Handy–Bessis bounds for the potential −3r − 2r³ + 0.5r⁴ (two dimensions, ℓ = 3)

A particle in two dimensions has H = ½p² + V(r), with V = −3r − 2r³ + 0.5r⁴ and ħ = m = 1. Its angular momentum is ℓ = 3. Bound the lowest level of this sector, E₀.

Bounds, including derived ones, are rounded outwards (lower ones down, upper ones up). Widths and widening factors come from the printed numbers.

The reduced radial function u obeys −0.5u″ + Uu = Eu, with U = 4.375r⁻² − 3r − 2r³ + 0.5r⁴, and vanishes at the origin like r^(7/2). The lowest state has no node, so μₜ = ∫rᵗ Gu dr, with G = r^(7/2), are the moments of a positive measure. For a test function Gh, (H − E)Gh = GR with
  R = −0.5h″ − 3.5r⁻¹h′ + (0.5r⁴ − 2r³ − 3r − E)h.
At E = E₀, ∫GRu dr = 0. Taking h = rᵗ gives
  0.5μₜ₊₄ − 2μₜ₊₃ − 3μₜ₊₁ − Eμₜ − 0.5t(t + 6)μₜ₋₂ = 0
With μ₀ = 1, in terms of E, μ₁, μ₋₁, μ₂ and μ₃,
  μ₄ = 2E + 6μ₁ + 4μ₃
  μ₅ = 8E + 24μ₁ + 2Eμ₁ + 7μ₋₁ + 6μ₂ + 16μ₃
  μ₆ = 16 + 32E + 96μ₁ + 8Eμ₁ + 28μ₋₁ + 24μ₂ + 2Eμ₂ + 70μ₃
  μ₇ = 64 + 140E + 447μ₁ + 32Eμ₁ + 112μ₋₁ + 96μ₂ + 8Eμ₂ + 304μ₃ + 2Eμ₃

Their Hankel matrix must be positive, also when weighted by r⁻¹. For instance,
  μ₂μ₄ − μ₃² = 2Eμ₂ + 6μ₁μ₂ + 4μ₂μ₃ − μ₃² ≥ 0
  μ₃μ₅ − μ₄² = −4E² − 24Eμ₁ − 8Eμ₃ − 36μ₁² − 24μ₁μ₃ + 2Eμ₁μ₃ + 6μ₂μ₃ + 7μ₃μ₋₁ ≥ 0
Where that fails, some h has R > 0, which the integral above forbids at E₀. At E = −21.5,
  h = r⁴ − 10r³ + 40r² − 100r + 146
  h′ = 4r³ − 30r² + 80r − 100
  h″ = 12r² − 60r + 80
  R = 0.5r⁸ − 7r⁷ + 40r⁶ − 133r⁵ + 324.5r⁴ − 627r³ + 1140r² − 2453r + 2819 + 350r⁻¹
R is positive for r > 0, with minimum 0.89 at r ≈ 3.15. As h > 0 too, the local energy E + R/h exceeds E, and E₀ > −21.5 (Barta).
At E = −18.5,
  h = r⁶ − 15r⁵ + 85r⁴ − 225r³ + 290r² − 220r + 144.8
  h′ = 6r⁵ − 75r⁴ + 340r³ − 675r² + 580r − 220
  h″ = 30r⁴ − 300r³ + 1020r² − 1350r + 580
  R = 0.5r¹⁰ − 9.5r⁹ + 72.5r⁸ − 285.5r⁷ + 658.5r⁶ − 1222.5r⁵ + 2723.9r⁴ − 4909.6r³ + 4325r² − 1466.9r + 358.8 + 770r⁻¹
R is positive for r > 0, with minimum 0.45 at r ≈ 3.60. Here h changes sign at r ≈ 2.20 and 3.86. Kept only where h < 0, so that hR < 0, the test function is a trial state of energy below E, so E₀ < −18.5.
The table has the best bounds found as more moments are used, each with an exactly checked h. Diagonalization guides the search for E. The interval's width is relative to the first excitation energy in this sector, E₁ − E₀ ≈ 4.52.

moments up to | matrix size | E₀ | width | seconds
r⁴ | 3 | ≥ −22.8 | — | 0.05
r⁶ | 4 | ≥ −21.6 | — | 0.07
r⁸ | 5 | [−21.1, −16.9] | 0.93 | 0.09
r¹⁰ | 6 | [−20.40, −18.9] | 0.33 | 0.1
r¹² | 7 | [−20.19, −19.71] | 0.11 | 0.1
r¹⁴ | 8 | [−20.05, −19.87] | 0.040 | 0.2
r¹⁶ | 9 | [−19.993, −19.929] | 0.014 | 0.2
r²⁰ | 11 | [−19.9668, −19.9592] | 0.0017 | 0.3
r²⁴ | 13 | [−19.96432, −19.9634] | 2.0×10⁻⁴ | 0.4
r²⁸ | 15 | [−19.964112, −19.96402] | 2.0×10⁻⁵ | 0.6
r³² | 17 | [−19.9640933, −19.964085] | 1.8×10⁻⁶ | 0.9
r⁴⁰ | 21 | [−19.96409109, −19.96409102] | 1.5×10⁻⁸ | 2

With moments up to r¹⁴: leaving out the matrix weighted by r⁻¹ widens the interval to [−20.22, −19.1], by a factor of 6.2. Any positive factor may multiply both the measure and the test function, which changes the recursion. With moments up to r¹⁴, and factors scaled to the diagonalized state's size:

factor | E₀ | width
exp(−0.5r) | [−20.09, −19.91] | 0.040
exp(−1.3r) | [−20.06, −19.83] | 0.051
exp(−3r) | [−20.20, −19.85] | 0.077
exp(−0.1r²) | [−20.07, −19.927] | 0.032
exp(−0.2r²) | [−20.02, −19.89] | 0.029
exp(−0.5r²) | [−20.04, −19.941] | 0.022

With the factor exp(−0.5r²),
  R = −0.5h″ + (r − 3.5r⁻¹)h′ + (0.5r⁴ − 2r³ − 0.5r² − 3r + 4 − E)h
  0.5μₜ₊₄ − 2μₜ₊₃ − 0.5μₜ₊₂ − 3μₜ₊₁ + [(t + 4) − E]μₜ − 0.5t(t + 6)μₜ₋₂ = 0
At E = −20.07,
  h = r⁸ − 19r⁷ + 154r⁶ − 697r⁵ + 1931.4r⁴ − 3361.4r³ + 3593.7r² − 2162.15r + 562.66
  h′ = 8r⁷ − 133r⁶ + 924r⁵ − 3485r⁴ + 7725.6r³ − 10084.2r² + 7187.4r − 2162.15
  h″ = 56r⁶ − 798r⁵ + 4620r⁴ − 13940r³ + 23176.8r² − 20168.4r + 7187.4
  R = 0.5r¹² − 11.5r¹¹ + 114.5r¹⁰ − 650r⁹ + 2371.77r⁸ − 6247.33r⁷ + 14219.73r⁶ − 31779.265r⁵ + 61563.378r⁴ − 82650.943r³ + 61264.879r² − 10514.1805r − 15206.3738 + 7567.525r⁻¹
R is positive for r > 0, with minimum 0.042 at r ≈ 3.16. Also h > 0, so E₀ > −20.07.
At E = −19.2,
  h = r⁶ − 60r⁴ + 253r³ − 295r² − 145r + 345.82
  h′ = 6r⁵ − 240r³ + 759r² − 590r − 145
  h″ = 30r⁴ − 720r² + 1518r − 590
  R = 0.5r¹⁰ − 2r⁹ − 30.5r⁸ + 243.5r⁷ − 594.3r⁶ + 571r⁵ − 1816.59r⁴ + 6894.46r³ − 5971.91r² − 7961.96r + 10383.024 + 507.5r⁻¹
R is positive for r > 0, with minimum 0.083 at r ≈ 2.77. Here h changes sign at r ≈ 2.25 and 4.06, so E₀ < −19.2.

moments up to | E₀ with this factor | width | seconds
r⁴ | ≥ −24.0 | — | 0.05
r⁶ | [−21.1, −8.2] | 2.9 | 0.1
r⁸ | [−21.0, −18.5] | 0.55 | 0.08
r¹⁰ | [−20.39, −19.4] | 0.22 | 0.1
r¹² | [−20.05, −19.71] | 0.075 | 0.1
r¹⁴ | [−20.04, −19.941] | 0.022 | 0.2
r¹⁶ | [−19.975, −19.945] | 0.0066 | 0.2
r²⁰ | [−19.9660, −19.9633] | 6.0×10⁻⁴ | 0.4
r²⁴ | [−19.96425, −19.96403] | 4.9×10⁻⁵ | 0.4
r²⁸ | [−19.964097, −19.964081] | 3.5×10⁻⁶ | 0.6
r³² | [−19.96409127, −19.9640902] | 2.4×10⁻⁷ | 0.9

Together, these bounds put E₀ in [−19.96409109, −19.96409102].

Let E* be the lowest level for ℓ = 4. With test functions r^(9/2) exp(−0.5r²) h,
  R = −0.5h″ + (r − 4.5r⁻¹)h′ + (0.5r⁴ − 2r³ − 0.5r² − 3r + 5 − E)h
  0.5μₜ₊₄ − 2μₜ₊₃ − 0.5μₜ₊₂ − 3μₜ₊₁ + [(t + 5) − E]μₜ − 0.5t(t + 8)μₜ₋₂ = 0
  μ₄ = −10 + 2E + 6μ₁ + μ₂ + 4μ₃
  μ₅ = −40 + 8E + 12μ₁ + 2Eμ₁ + 9μ₋₁ + 10μ₂ + 17μ₃
  μ₆ = −150 + 34E + 54μ₁ + 8Eμ₁ + 36μ₋₁ + 27μ₂ + 2Eμ₂ + 78μ₃
At E = −21,
  h = r² − 4r + 4.2
  h′ = 2r − 4
  h″ = 2
  R = 0.5r⁶ − 4r⁵ + 9.6r⁴ − 9.4r³ + 37.9r² − 120.6r + 99.2 + 18r⁻¹
R is positive for r > 0, with minimum 0.30 at r ≈ 3.23. Also h > 0, so E* > −21.
At E = −18.5,
  h = r⁴ − 10.4r³ + 39.4r² − 65.4r + 40.55
  h′ = 4r³ − 31.2r² + 78.8r − 65.4
  h″ = 12r² − 62.4r + 78.8
  R = 0.5r⁸ − 7.2r⁷ + 40r⁶ − 109.3r⁵ + 190.075r⁴ − 442.2r³ + 1156.625r² − 1552.35r + 558.925 + 294.3r⁻¹
R is positive for r > 0, with minimum 0.059 at r ≈ 2.75. Here h changes sign at r ≈ 2.31 and 4.04, so E* < −18.5.
Moments up to r³² put E* in [−19.58826959, −19.58826900], and E* − E₀ in [0.37582143, 0.37582209].